Is there a gap in a qutrit chain with the moves 01 ↔ 20 and 12 ↔ 21 ↔ 22?

Each site of an infinite chain has the states |0⟩, |1⟩, |2⟩, and H = Σhᵢ, where hᵢ acts on 2 consecutive sites as P₁ + 2P₂ + P₃, with orthogonal projectors on
P₁: 2|01⟩ − |20⟩
P₂: 2|12⟩ − |21⟩ + |22⟩
P₃: |02⟩
Bound Δ, the infimum of the positive spectrum over all finite defects and domain walls between zero-energy states.

All bounds are rounded outwards (lower ones down, upper ones up). The percentage width comes from the printed bounds, as does the percentage after “at least”, which is rounded down.

The moves conserve the count N(1) + N(2). Up to period 3, the repeating patterns on which no term acts are 0 and 1.

Upper bounds. H maps a finite defect in such patterns only to other shapes and positions of it, and any positive level among these is at least Δ (z is the Bloch phase per step, tried at ±1). A search of hundreds of defects for low levels gave these examples:
- …000 102 000…, …000 2002 000…, …000 1001 000… and …000 20001 000… form a closed class, which stays in place. On it 5H = [[10,−2,−2,0], [−2,12,0,−2], [−2,0,8,−2], [0,−2,−2,10]]. Here the lowest level is (10 − 2√5)/5 ≤ 1.106.
- …000 1 000… and …000 2 000… form a closed class, which stays in place. On it 5H = [[4,−2], [−2,6]]. Here the lowest level is (5 − √5)/5 ≤ 0.5528.
- …111 2 111… reaches more than 1000 shapes. Keeping 3, 10, 40, 200, 1000 of them, always adding the narrowest neighbour (widths up to 3, 5, 7, 9, 11), and minimizing ⟨H²⟩/⟨H⟩, which ignores zero modes, gives Δ ≤ 0.353, 0.255, 0.206, 0.173, 0.157, the last at z = 1.

On 3 sites, h₁+h₂ splits the strings on which it acts into connected classes:
001 020: [[4,−2], [−2,6]]/5, characteristic polynomial 5x² − 10x + 4, eigenvalues (5 − √5)/5, (5 + √5)/5
002 (and 1 more with this spectrum): 1
010 200: [[4,−2], [−2,1]]/5, eigenvalues 0, 1
011 101 120 201 210 220: [[12,0,0,−6,0,0], [0,12,−6,0,0,0], [0,−6,23,0,−10,10], [−6,0,0,15,0,−6], [0,0,−10,0,5,−5], [0,0,10,−6,−5,8]]/15, characteristic polynomial x²(375x⁴ − 1875x³ + 3190x² − 2195x + 521), eigenvalues 0 (×2), 0.558, 0.797, 1.38, 2.27
012 021 022 202: [[32,−10,10,−6], [−10,20,−5,0], [10,−5,20,0], [−6,0,0,18]]/15, characteristic polynomial (x − 1)(15x³ − 75x² + 106x − 44), eigenvalues 0.770, 1, 1.30, 2.93
112 121 122 211 212 221 222: [[4,−2,2,0,0,0,0], [−2,5,−1,−2,0,2,0], [2,−1,5,0,−2,0,2], [0,−2,0,1,0,−1,0], [0,0,−2,0,5,−2,1], [0,2,0,−1,−2,2,−1], [0,0,2,0,1,−1,2]]/3, characteristic polynomial x³(9x² − 36x + 28)(9x² − 36x + 34), eigenvalues 0 (×3), (6 − 2√2)/3, (6 − √2)/3, (6 + √2)/3, (6 + 2√2)/3

A short certificate, checked exactly, is M = {h₁,h₂} + ΣᵢΣ_P aᵢ(P) g(P) Pᵢ ≥ 0, where h = Σg(P) P:
projector | g | a₁, a₂ | g − Σa
P₁ | 1 | 0.4, 0.52 | 0.08
P₂ | 2 | 1.1, 0.82 | 0.08
P₃ | 1 | 0.6, 0.32 | 0.08
The anticommutators have total weight 1 at distance 1, as in H², and farther terms commute and have products ≥ 0. So the translates of M add up to at most H² − 0.08H, and Δ ≥ 0.08.

Lower bounds. Let εₘ be the least nonzero level of m consecutive terms with open ends. Terms more than 1 apart commute, so their products are ≥ 0, and ‖h‖ ≤ 2. Squaring the block and adding its translates, as Knabe did, then gives Δ ≥ (mεₘ − 2)/(m − 1), which no length below makes positive. Gosset and Mozgunov's weights j(m + 1 − j) on the terms give (28/27)(ε₆ − 3/14) at m = 6. More flexibly, a semidefinite program makes Σᵢⱼhᵢhⱼ/(m − |i − j|) − γΣhᵢ/m + Y⊗1 − 1⊗Y ≥ 0 on the block, where Y acts on the excited states of m − 1 terms, within each class of strings that they connect. Over all translates Y cancels and only distant products are missing, so H² ≥ γH and Δ ≥ γ.
m | largest matrix | εₘ ≥ | in the class of | Gosset–Mozgunov | unknowns in Y | γ | seconds
2 | 7 | 0.5527 | 001 | none | 3 | 0.0893 | 0.02
3 | 16 | 0.4107 | 0111 | none | 36 | 0.114 | 0.05
4 | 48 | 0.3456 | 01111 | none | 340 | 0.114 | 0.2
5 | 128 | 0.3121 | 011111 | 0.0288 | 2844 | 0.114 | 5
6 | 320 | 0.2929 | 0111111 | 0.0815 | – | not run | 0.2

What mattered at m = 4. Each version of that inequality is limited by a worst block state (uncertified), whose products at distance 0, 1, … add up to about the best γ, in units of its energy. With Y = 0 it has 14, 36, 36, 14% of its energy on successive terms, whereas Y forces equal shares.
version | % of its energy in the leading parts of h | products by distance | γ
Y = 0 | P₂: 100 | 2.000, −2.034, ≈0, ≈0 | none
no products beyond distance 1 | P₂: 100 | 2.000, −1.886 | 0.114
full | P₂: 100 | 2.000, −1.886, ≈0, ≈0 | 0.114

So 0.114 ≤ Δ ≤ 0.157, a width of 27% of the upper bound. The level ε₆ exceeds Δ by at least 86%.